Four protons and six neutrons in the 0h11/2 shell with a Gaussian force: bounds on the lowest I = 10, T = 1 level

Four protons and six neutrons occupy one j = 11/2 orbit, a finite basis of 24 states. In MeV,
H = −2 n₀ − 1.93 n₁ − 1.82 n₂ − 1.67 n₃ − 1.52 n₄ − 1.38 n₅ − 1.26 n₆ − 1.19 n₇ − 1.16 n₈ − 1.2 n₉ − 1.34 n₁₀ − 1.73 n₁₁,
where n_J counts the pairs of angular momentum J = 0, …, 11 (isospin 1 for even J, 0 for odd). The pair energies come, scaled and rounded, from an attraction ∝ exp(−r²/μ²) that is the same in all partial waves, with μ = 2 in units of the oscillator length. Bound E, the lowest of the 844 levels with total spin I = 10 and isospin T = 1.

Bounds are rounded outwards (lower ones down, upper ones up), and the certificate's collected terms down. Gaps and percentages come from the printed numbers.

⟨H⟩ depends only on the mean n_J ≥ 0, so minimizing it under any conditions that every state obeys bounds E from below. There are 10·9/2 = 45 pairs, so E ≥ 45·(−2) = −90. Written as a sum over pairs, T² fixes Y = n₀ + n₂ + n₄ + n₆ + n₈ + n₁₀ at T(T + 1)/2 + 3·10·8/8 = 31. Likewise I² fixes X = 2 n₁ + 6 n₂ + 12 n₃ + 20 n₄ + 30 n₅ + 42 n₆ + 56 n₇ + 72 n₈ + 90 n₉ + 110 n₁₀ + 132 n₁₁ at I(I + 1) + 10·8·j(j + 1) = 110 + 2860 = 2970. These sum rules give −79.49, at n₀ = 104/5, n₁₀ = 51/5 and n₁₁ = 14.

The square of the rank-k multipole operator (k = 2, …, 11) can't be negative. Recoupled into pairs, it is G_k = 10 + 2 Σ R_k(J) n_J ≥ 0, with R_k(J) = −12(−1)^J{11/2 11/2 J; 11/2 11/2 k} (a 6j symbol). The isovector one (k ≥ 1) is G′_k = 30 + 2 (Σ_(J even) − 3 Σ_(J odd)) R_k(J) n_J ≥ 0. The SO(5) quasi-spin Casimir gives n₀ = [(10 − v)(20 − v)/4 + t(t + 1) − 2]/12 at seniority v and reduced isospin t. State counting allows (v, t) = (2, 1), (4, 2), (4, 1), (6, 3) and (4, 0), with n₀ = 3, 7/3, 2, 2 and 11/6, and six more, down to 0, so n₀ ≤ 3.

Of these 22 inequalities the minimum violates twelve. Each step imposes the violated one that raises the bound most. Only the closest runners-up are named, and bounds come from the unrounded minima.
1. G₃ = 10 − (6006 n₀ + 4998 n₁ + 3198 n₂ + 1006 n₃ − 1058 n₄ − 2450 n₅ − 2730 n₆ − 1722 n₇ + 294 n₈ + 2358 n₉ + 2574 n₁₀ − 2178 n₁₁)/3003 is −30.2 there. Imposing G₃ ≥ 0 gives E ≥ −74.46, at n₂ ≈ 15.15, n₄ ≈ 7.91, n₁₀ ≈ 7.94 and n₁₁ = 14. In its place, G₁₁ (which was −32) would give −74.97, G′₃ (which was −51) would give −76.03 and G′₁ (which was −72) would give −76.63.
2. G′₁ = 30 − (286 n₀ − 834 n₁ + 262 n₂ − 714 n₃ + 206 n₄ − 498 n₅ + 118 n₆ − 186 n₇ − 2 n₈ + 222 n₉ − 154 n₁₀ + 726 n₁₁)/143 is −71.7 there. Imposing G′₁ ≥ 0 gives E ≥ −70.71, at n₁ ≈ 4.93, n₂ ≈ 2.45, n₄ ≈ 15.47, n₁₀ ≈ 13.08 and n₁₁ ≈ 9.07. In its place, G₁₁ (which was −11) would give −72.46, G′₃ (which was −21) would give −72.82 and G₆ (which was −1.1) would give −74.46.
3. G′₂ = 30 + (10010 n₀ − 27510 n₁ + 7562 n₂ − 15990 n₃ + 2690 n₄ + 210 n₅ − 2590 n₆ + 13314 n₇ − 5110 n₈ + 12090 n₉ − 550 n₁₀ − 18150 n₁₁)/5005 is −19.4 there. Imposing G′₂ ≥ 0 gives E ≥ −70.29, at n₂ ≈ 7.00, n₃ ≈ 4.33, n₄ ≈ 10.22, n₅ ≈ 1.19, n₁₀ ≈ 13.79 and n₁₁ ≈ 8.48. In its place, G′₄ (which was −26) would give −70.50.
4. G₄ = 10 + (6006 n₀ + 4326 n₁ + 1614 n₂ − 1058 n₃ − 2593 n₄ − 2345 n₅ − 525 n₆ + 1659 n₇ + 2373 n₈ + 333 n₉ − 2871 n₁₀ + 1089 n₁₁)/3003 is −7.6 there. Imposing G₄ ≥ 0 gives E ≥ −69.99, at n₀ ≈ 4.55, n₁ ≈ 2.32, n₄ ≈ 11.44, n₅ ≈ 3.33, n₆ ≈ 1.71, n₁₀ ≈ 13.29 and n₁₁ ≈ 8.35. In its place, G′₃ (which was −2.7) would give −70.22.
5. Imposing n₀ ≤ 3 gives E ≥ −69.95, at n₀ = 3, n₁ ≈ 2.31, n₂ ≈ 2.89, n₄ ≈ 9.53, n₅ ≈ 3.34, n₆ ≈ 2.34, n₁₀ ≈ 13.24 and n₁₁ ≈ 8.35. In its place, G₇ (which was −9.0) would give −69.96.
6. G₇ = 10 − (461890 n₀ + 100130 n₁ − 204782 n₂ − 132430 n₃ + 127585 n₄ + 135185 n₅ − 114855 n₆ − 107031 n₇ + 182055 n₈ − 102985 n₉ + 27775 n₁₀ − 3025 n₁₁)/230945 is −1.98 there. Imposing G₇ ≥ 0 gives E ≥ −69.95, at n₀ = 3, n₁ ≈ 1.747, n₂ ≈ 3.286, n₃ ≈ 0.9412, n₄ ≈ 8.777, n₅ ≈ 2.948, n₆ ≈ 2.729, n₁₀ ≈ 13.208 and n₁₁ ≈ 8.364. In its place, G₅ (which was −0.21) would give −69.95.
7. G′₃ = 30 − (6006 n₀ − 14994 n₁ + 3198 n₂ − 3018 n₃ − 1058 n₄ + 7350 n₅ − 2730 n₆ + 5166 n₇ + 294 n₈ − 7074 n₉ + 2574 n₁₀ + 6534 n₁₁)/3003 is −0.99 there. Imposing G′₃ ≥ 0 gives E ≥ −69.94, at n₀ ≈ 2.63, n₁ ≈ 2.22, n₂ ≈ 3.64, n₃ ≈ 0.147, n₄ ≈ 8.96, n₅ ≈ 3.28, n₆ ≈ 2.55, n₁₀ ≈ 13.22 and n₁₁ ≈ 8.35.
Now all 22 hold, and n₀ ≤ 3 is no longer tight. For a certificate, subtract the conditions with rounded multipliers, collect terms, and give all 45 pairs the lowest coefficient:
H ≥ H − 0.2348 G₃ − 0.07248 G′₁ − 0.0342 G′₂ − 0.05251 G₄ − 0.005954 G₇ − 0.004128 G′₃ − 0.3359 (Y − 31) − 0.003455 (X − 2970)
≥ 14.4173 − 1.8746 n₀ − 1.8746 n₁ − 1.8746 n₂ − 1.8745 n₃ − 1.8746 n₄ − 1.8745 n₅ − 1.8745 n₆ − 1.7281 n₇ − 1.7242 n₈ − 1.3149 n₉ − 1.8746 n₁₀ − 1.8745 n₁₁
≥ 14.4173 − 45·1.8746 ≥ −69.94.
Leaving out one group at a time, the linear program falls to −72.14 without the G′_k, to −71.80 without the odd-rank G_k and to −70.22 without the even-rank G_k, and can spare seniority.

Trial states in this sector bound E from above. One of greatest G₂, with n_J ≈ 1.02, 0.96, 4.52, 1.73, 5.69, 1.78, 4.84, 1.20, 4.54, 2.05, 10.39, 6.27, gives E ≤ −66.14. The best I = 10, T = 1 vector in 11,039 determinants (0.5 s), with n_J ≈ 1.05, 0.98, 4.53, 1.71, 5.63, 1.76, 4.83, 1.22, 4.61, 2.06, 10.36, 6.27, gives E ≤ −66.15. The best vector's excess of 3.79 MeV over −69.94 comes from the certificate's terms (multiplier times value in the unrounded state), led by 0.5597·2.06 for n₉ (30%), 0.2348·2.98 for G₃ (18%), 0.1504·4.61 for n₈ (18%), 0.07248·5.70 for G′₁ (11%) and 0.0342·8.32 for G′₂ (8%).

For O of the form a†a†a† (T1) or a†a†a (T2), the three-body terms of O†O + OO† ≥ 0 cancel, which leaves 61 matrix conditions on the n_J, of size ≤ 12. Step 7 violates 37, above all T2 at rank 7/2 and isospin 1/2. That one implies −5 n₀ + 8 n₁ + 15 n₂ + 11 n₃ + 13 n₄ − 6 n₅ + 10 n₆ + 2 n₇ + 18 n₈ + 91 n₉ − 22 n₁₀ − 23 n₁₁ ≥ 0, where step 7 has −300, and this cut alone gives −68.80. With all 61, a minimum (uncertified) has n_J ≈ 1.45, 1.09, 4.61, 1.74, 6.03, 1.63, 4.31, 0.95, 3.80, 1.89, 10.80, 6.70.
conditions | E ≥ | gap | time
sum rules | −79.49 | 330% | <1 ms
linear program | −69.94 | 94% | 5 ms
+ T1 | −68.07 | 48% | 40 ms
+ T2 | −67.02 | 22% | 80 ms
Gaps to the upper bound are shares of the 4.04 MeV of binding below −62.11, the mean energy of all T = 1 states. So −67.02 ≤ E ≤ −66.15 MeV, with the lower bound from the T2 row, whose own certificate isn't printed.

Nearby spins have these numbers of levels, two lower bounds and upper bound.
I | levels | linear program | + T1, T2 | E ≤
6 | 773 | −70.17 | −67.36 | −66.61
7 | 791 | −70.12 | −67.30 | −66.14
8 | 850 | −70.07 | −67.22 | −66.39
9 | 828 | −70.00 | −67.13 | −65.94
10 | 844 | −69.94 | −67.02 | −66.15
11 | 788 | −69.85 | −66.91 | −65.69
12 | 769 | −69.74 | −66.79 | −65.87
13 | 691 | −69.62 | −66.66 | −65.39
A further trial vector, of unrestricted spin, puts the lowest T = 1 level at or below −66.97. Run on all 35 possible spins, listed or not, the linear program leaves I ≤ 25 for it, the least bound among the rest being −66.86 at I = 26. Adding T1 and T2 leaves I ≤ 10, the least bound among the rest being −66.91 at I = 11.